Bounds from closed walks for the Hubbard model on the distorted diamond chain at n = 1

Spin-½ electrons move on an infinite one-dimensional lattice with sites A, B and C in each cell. Each cell's bonds, with the far end's cell offset in brackets, are of two types:
  α (strong sides): A–B, C–A(1), with t = 1
  β (weak sides): A–C, B–A(1), with t = 0.3
Coordination numbers are 4 for A, and 2 for B and C.

  H = −Σ_bonds t T_ij + Σ_sites U d_i,

with T_ij = Σ_σ (c†_iσ c_jσ + h.c.), n_i = n_i↑ + n_i↓ and d_i = n_i↑ n_i↓. Here U = 6. There is n = 1 electron per site, and e is the ground-state energy per site. What do closed walks prove about e and ⟨d⟩?

Bounds are rounded outwards (lower ones down, upper ones up). Gaps come from the printed bounds, as does the percentage after “at least”, which is rounded down.

The Langer–Mattis bound. The lattice is bipartite, with A on one side and B and C on the other, so averaging over particle–hole conjugation makes every ⟨n_iσ⟩ = ½. Then b_iσ = (2n_i,−σ − 1)c_iσ has {b, b†} = 1 and ⟨{c, b†}⟩ = 0, so c and b obey Pauli's principle as two orbitals would. Since d = (c†b + b†c)/4 + n_σ/2, H is quadratic in them apart from U/4 per site, and a level ε of the hopping matrix gives the block [[ε, 0.75], [0.75, 0]] for each spin. Filling the negative levels gives
  e ≥ 1.5 − avg √(ε² + 2.25),
where avg is the mean over that matrix's spectrum. The Fermi sea in a staggered magnetic field ±Δ has ⟨d_i⟩ = ¼ − m_i², m_i being its staggered shift of ⟨n_i↑⟩. With |U|m² ≥ 2Δm − Δ²/|U|,
  e ≤ 1.5 + Δ²/6 − avg √(ε² + Δ²).

At wave number k the levels solve ε³ − (2.18 + 1.2 cos k)ε = 0. Let w count the walks of j steps to each site, weighted by the product of their t. Then Σw², averaged over the start, is M_2j = avg ε^2j.
  From A, by j:
    1: 1 on C(−1), B; 0.3 on B(−1), C. Σw² = 2.18.
    2: 2.18 on A; 0.6 on A(−1), A(1). Σw² = 5.4724.
    3: 2.36 on C(−1), B; 1.254 on B(−1), C; 0.6 on C(−2), B(1); 0.18 on B(−2), C(1). Σw² = 15.069032.
    4: 5.4724 on A; 2.616 on A(−1), A(1); 0.36 on A(−2), A(2). Σw² ≈ 43.893.
    5: 6.2572 on C(−1), B; 4.25772 on B(−1), C; 2.724 on C(−2), B(1); 1.1448 on B(−2), C(1); 0.36 on C(−3), B(2); 0.108 on B(−3), C(2). Σw² ≈ 132.31.
  From B (and likewise C), by j:
    1: 1 on A; 0.3 on A(1). Σw² = 1.09.
    2: 1.09 on B; 1 on C(−1); 0.6 on C; 0.3 on B(−1), B(1); 0.09 on C(1). Σw² = 2.7362.
    3: 2.36 on A; 1.254 on A(1); 0.6 on A(−1); 0.18 on A(2). Σw² = 7.534516.
    4: 2.7362 on B; 2.54 on C(−1); 1.962 on C; 1.308 on B(−1), B(1); 0.6 on C(−2); 0.5562 on C(1); 0.18 on B(−2), B(2); 0.054 on C(2). Σw² ≈ 21.947.
    5: 6.2572 on A; 4.25772 on A(1); 2.724 on A(−1); 1.1448 on A(2); 0.36 on A(−2); 0.108 on A(3). Σw² ≈ 66.153.
Carried on to j = 6, this gives M_2 = (2.18 + 2 × 1.09)/3 = 109/75, M_4 = (5.4724 + 2 × 2.7362)/3 ≈ 3.6483, M_6 ≈ 10.046, M_8 ≈ 29.262, M_10 ≈ 88.204 and M_12 ≈ 271.75. Numbers marked ≈ are rounded from exact fractions, which the later steps use.

In x = ε², the square root has negative even derivatives and positive odd ones. So Gauss's quadrature overestimates its mean, and Radau's, with an extra node at x = 0, underestimates it.
  One Gauss node, at M_2: e ≥ 1.5 − √(109/75 + 2.25) ≥ −0.4245.
  One Radau node, at M_4/M_2 ≈ 2.5103 with weight M_2²/M_4 ≈ 0.57895, and Δ = 2.8: 1.5 + 98/75 − (0.42105) × 2.8 − (0.57895)√(2.5103 + 7.84) gives e ≤ −0.2348.
More nodes are zeros of the orthogonal polynomials P_(j+1) = εP_j − a_j P_(j−1), with a_j = 109/75, 17281/16350, ≈0.57801, ≈1.4663, ≈0.26351, ≈1.9032. An equation with ≈ has rounded coefficients, and the nodes solve the exact one. Each sum is of weight × square root, and its bound is certified from unrounded values.
  Gauss, to M_6: x² − 3.0883x + 0.84003 ≈ 0 at 0.30143 and 2.78685; 0.53654 × 1.59732 + 0.46346 × 2.24429 ≈ 1.89716, so e ≥ −0.3972.
  Radau, to M_8, Δ = 2.8: x² − 4.5546x + 4.521 ≈ 0 at 1.46172 and 3.09290; 0.34281 × 2.80000 + 0.35513 × 3.04987 + 0.30206 × 3.30649 ≈ 3.04173, so e ≤ −0.2350.
  Gauss, to M_10: x³ − 4.8181x² + 5.3348x − 0.22136 ≈ 0 at 0.04316, 1.63156 and 3.14342; 0.37310 × 1.51432 + 0.35280 × 1.97017 + 0.27410 × 2.32237 ≈ 1.89663, so e ≥ −0.3967.
  Radau, to M_12, Δ = 2.8: x³ − 6.7213x² + 14.003x − 8.8256 ≈ 0 at 1.18773, 2.29298 and 3.24063; 0.33421 × 2.80000 + 0.24387 × 3.00462 + 0.21483 × 3.18323 + 0.20709 × 3.32876 ≈ 3.04173, so e ≤ −0.2350.
Walks of 16, 24 or 32 steps give −0.3967 ≤ e ≤ −0.2350, in <0.1 s. By Radau's rule the lower formula is at most −0.3966.

Anderson's bound instead spreads one cell of H − μN over equivalent terms of an operator h on the sites C0 A1 B1 C1 A2 B2, numbered from 1, and takes its lowest level over all particle numbers. Sites are named by position, so B1 is site B of cell 1. The best weights, at μ = 3.61, round to
  h = −0.84(T_12 + T_56)/2 − 1.16(T_23 + T_45)/2 − 0.6(T_24 + T_35)/2 + 6(d_2 + d_5)/2 + 3.36(d_1 + d_6)/2 + 8.64(d_3 + d_4)/2 − 3.61(n_2 + n_5)/2 − 2.29(n_1 + n_6)/2 − 4.93(n_3 + n_4)/2.
With 0, 1, 2, … electrons the lowest levels are about 0.00, −3.11, −5.90, −7.86, −9.67, −10.76, −11.799, −11.37, −10.89, −9.69, −8.34, −6.16, −3.66. The proved minimum gives e ≥ [−11.7987 + 3.61 × 3]/3 = −0.3229.
Below, U varies, and the best bounds' gap is relative to |upper bound|.
U | Langer–Mattis | cluster | upper bound | gap
1.5 | −0.7474 | −0.7137 | −0.6536 | 9.2%
3 | −0.5902 | −0.5260 | −0.4309 | 22%
6 | −0.3967 | −0.3229 | −0.2350 | 37%
12 | −0.2275 | −0.1742 | −0.1201 | 45%
24 | −0.1191 | −0.0891 | −0.0603 | 48%
The cluster is better in every row. At large U the two formulas tend to −(218/75)/|U| and −(109/75)/|U|.

At U = 6, a matrix-product state of bond dimension 88 improves the upper bound to −0.3129, so at least 48% of the gap between the two 32-step bounds lies on the upper side. Thus −0.3229 ≤ e ≤ −0.3129. The lower bound comes from the cluster, as worked above. Since e is concave in U with slope ⟨d⟩, the chord to U = 12 gives ⟨d⟩ ≥ (−0.1742 + 0.3129)/6 ≥ 0.023, and that to U = 3 gives ⟨d⟩ ≤ (−0.3129 + 0.5260)/3 ≤ 0.072. Uncertified, the lower formula's slope is 0.046, and the best trial state has 0.043.